30 bosons on Haldane's sphere at 2l = 7 with Gaussian repulsion

N = 30 bosons share the 8 orbitals of one Landau level on a sphere, a finite shell with l = 7/2. That is one flux quantum below the value 2l = (1/3) N − 2 of the Read–Rezayi ν = 3 state. With n_m the number of pairs of angular momentum 2l − m (m even), and Haldane's pseudopotentials V_m as coefficients,
H = 0.865 n₀ + 0.677 n₂ + 0.567 n₄ + 0.513 n₆.
These are the rounded values for exp(−r²/18) in the n = 0 Landau level, with r the chord in magnetic lengths ℓ and radius √(7/2). There is no neutralizing background. Bound the ground-state energy E.

Bounds are rounded outwards (lower ones down, upper ones up), and the certificate's constant down. Gaps come from the printed numbers.

The 4 numbers n_m ≥ 0 sum to 435. Spread evenly over the pair states they give 313.321, the mean energy of all 1.0×10⁷ states. The occupations 9 0 0 0 14 0 0 7 of the L_z orbitals give E ≤ 301.195. An unrestricted condensate (0.1 s) gives E ≤ 302.467. The best vector in 155,646 occupation states (29 s) gives E ≤ 299.190. Gaps to the best upper bound are given as shares of the 14.131 gained below that mean.

Minimizing ⟨H⟩ over mean n_m, under conditions that every state obeys, bounds E from below. The rank-k density multipole has the square G_k = 30 + 2 Σ R_k(m) n_m ≥ 0, where the 6j symbol in R_k(m) = 8(−1)^m{7/2 7/2 7−m; 7/2 7/2 k} makes it a polynomial in x = (7 − m)(8 − m)/31.5 − 1: R₁ = x, R₂ = (63 x² + 2 x − 21)/40.
With G₁ alone, the minimum 295.796 has n₀ = 90/13 and n₂ ≈ 428.08, where R₁ ≈ 0.778, −0.048 and G₁ = 0. Dually, with rounded multipliers, every V_m ≥ 0.6878 + 0.2278 R₁, and Σ R_k n_m ≥ −15, so E ≥ 435·0.6878 − 15·0.2278 ≥ 295.776.
With G₁ and G₂ alone, the minimum 299.097 has n₀ ≈ 99.36, n₂ ≈ 249.81 and n₆ = 515/6, where R₂ ≈ 0.467, −0.524, 0.810 and G₁ = G₂ = 0. Dually, again with rounded multipliers, every V_m ≥ 0.6953 + 0.2085 R₁ + 0.0160 R₂, so E ≥ 435·0.6953 − 15·0.2245 ≥ 299.088.
With G₁, …, G₃ alone, the minimum 299.098 has n₀ ≈ 102.78, n₂ ≈ 233.70, n₄ ≈ 26.65 and n₆ = 71.875, where R₃ ≈ 0.212, −0.013, 0.403, −0.619 and G₁ = G₂ = G₃ = 0.
Each row gives the bound, and the multipole that its minimum violates most, both from unrounded n_m.
conditions | E ≥ | gap | worst multipole | time
G_k, k ≤ 1 | 295.796 | 24% | G₂ = −412 | <1 ms
G_k, k ≤ 2 | 299.097 | 0.66% | G₃ = −41 | <1 ms
G_k, k ≤ 3 | 299.098 | 0.65% | all ≥ 0 | <1 ms
Onsager's choice, subtracting the potential's own multipole expansion, gives 298.888 (gap 2.1%).

A rounded certificate for the full linear program subtracts
0.10427 G₁ + 0.00801 G₂
from H, leaving the constant −3.368400 and pair energies ≥ 0.695321. So E ≥ 435·0.695321 − 3.368400 ≥ 299.096. The best trial state's excess of 0.094 over that sits, by unrounded values, in G₂ (84%) and G₁ (14%), with the other 2% in smaller terms. The unrounded certificate, which isn't printed, proves the stronger 299.098.

In all, 299.098 ≤ E ≤ 299.190, with the lower bound from the unrounded certificate.

The mean n_m at each optimum, and the structure factor from all the unrounded n_m (uncertified):
m | x | spread evenly | linear program | best trial
0 | 0.78 | 181.25 | 102.78 | 113.79
2 | −0.05 | 132.92 | 233.70 | 188.07
4 | −0.62 | 84.58 | 26.65 | 95.14
6 | −0.94 | 36.25 | 71.88 | 38.00
G_k/30 for k = 1, …, 7, linear program: 0, 0, 0, 9.40, 6.51, 2.26, 5.36.
Best trial: 0.004, 0.33, 3.43, 5.28, 5.47, 4.99, 4.52.

Adding ⟨H⟩ ≤ 299.19 and extremizing each quantity proves that every ground state has 102.77 ≤ ⟨n₀⟩ ≤ 123.50, 143.12 ≤ ⟨n₂⟩ ≤ 233.79, 133.46 ≤ ⟨G₅⟩ ≤ 195.40 and G₁ ≤ 0.883. As L(L + 1) = 15.75 G₁, its angular momentum is L ≤ 3, out of a possible 105.